Three bosons on a ring with a barrier

Three bosons (ħ = m = 1) move in the continuum on a ring of circumference 10, with −5 ≤ x ≤ 5, in the potential v(x) = 2χ[−0.25, 0.25], where χ is 1 on its interval and 0 elsewhere. They have the Gaussian repulsion w(r) = 2 exp(−4r²) along the chord r = (10/π)|sin(πΔx/10)|. E is the lowest level without flux. What does a flux Φ of half a quantum do?

Bounds, including those on one-particle levels, are rounded outwards (lower ones down, upper ones up). Gaps come from the printed numbers.

The lowest one-particle levels are:
Φ | orbital | free wavenumber | energy to first order in v | certified at least
0 | 1 | 0 | 0 + 0.100 | 0.036
0 | 2, 3 | ±(1/5)π | 0.197 + 0.100 ± 0.098 | 0.198, 0.337
0 | 4, 5 | ±(2/5)π | 0.790 + 0.100 ± 0.094 | 0.795, 0.972
½ | 1, 2 | ±(1/10)π | 0.049 + 0.100 ± 0.100 | 0.049, 0.147
Dropping w gives E ≥ 3 × 0.036 = 0.108.

A preliminary trial state gives E ≤ 0.45. Bazley's inequality w ≥ P[P(w + c)⁻¹P]⁻¹P − c holds for any projection P and shift c > 0. If P keeps the orbital products with energy under the cutoff 0.45 + 3c, all others stay at or above 0.45, and a finite matrix gives the bound. Projected singly, the pairs in the orbitals (1,1,1), even or odd under exchange, would trade means for harmonic means:
pair | number | ⟨w⟩ | 1/⟨1/(w + 0.05)⟩ − 0.05
(1,1) even | 3 | 0.230 | 0.016
First order is about 0.108 + 3 × 0.230 ≈ 0.798. The cutoff 0.6 keeps six states and gives 0.168. The best trial state's main configurations in the first eight orbitals have these uncertified weights.
orbitals | energy | in that matrix's lowest state | in the best trial state
(1,1,1) | 3 × 0.036 = 0.108 | 0.9879 | 0.6918
(1,1,3) | 2 × 0.036 + 0.337 = 0.409 | 0.0054 | 0.1184
(1,2,2) | 0.036 + 2 × 0.198 = 0.432 | 0.0067 | 0.1181
(1,3,3) | 0.036 + 2 × 0.337 = 0.710 | left out | 0.0200
(2,3,4) | 0.198 + 0.337 + 0.795 = 1.330 | left out | 0.0119
(1,4,4) | 0.036 + 2 × 0.795 = 1.626 | left out | 0.0083
(2,2,5) | 2 × 0.198 + 0.972 = 1.368 | left out | 0.0080
all others | – | under 0.0005 | 0.0235

Rayleigh–Ritz gives upper bounds, and gaps are relative to w's effect, 0.326.
c | cutoff | states | lower | upper | gap | time
0.05 | 0.6 | 6 | 0.16 | 0.56 | 123% | 50 ms
0.3 | 1.35 | 18 | 0.29 | 0.51 | 67% | 50 ms
1 | 3.45 | 63 | 0.392 | 0.449 | 17% | 60 ms
2 | 6.45 | 159 | 0.422 | 0.438 | 4.9% | 80 ms
5 | 15.45 | 560 | 0.4333 | 0.4345 | 0.37% | 0.28 s
10 | 30.45 | 1493 | 0.434112 | 0.434192 | 0.025% | 2.1 s
So 0.434112 ≤ E ≤ 0.434192. The trial state has ⟨Σw⟩ ≈ 0.158 and largest natural occupations 2.546, 0.270, 0.130, 0.031.

The same method encloses the other state.
state | bound without w | main orbitals and weight | lower | upper | minus E
lowest level at Φ = ½ | 0.147 | (1,1,1), 53% | 0.509009 | 0.509066 | [0.074817, 0.074954]
The flux raises the ground state by between 0.074817 and 0.074954.

Other repulsions give:
w | ground state at Φ = 0 | at Φ = ½ | shift
0.2 exp(−4r²) | [0.17082, 0.17091] | [0.22047, 0.22056] | [0.04956, 0.04974]
0.5 exp(−4r²) | [0.24208, 0.24238] | [0.30217, 0.30254] | [0.05979, 0.06046]
exp(−4r²) | [0.32740, 0.32808] | [0.39680, 0.39761] | [0.06872, 0.07021]
3 exp(−4r²) | [0.4961, 0.4973] | [0.5710, 0.5722] | [0.0737, 0.0761]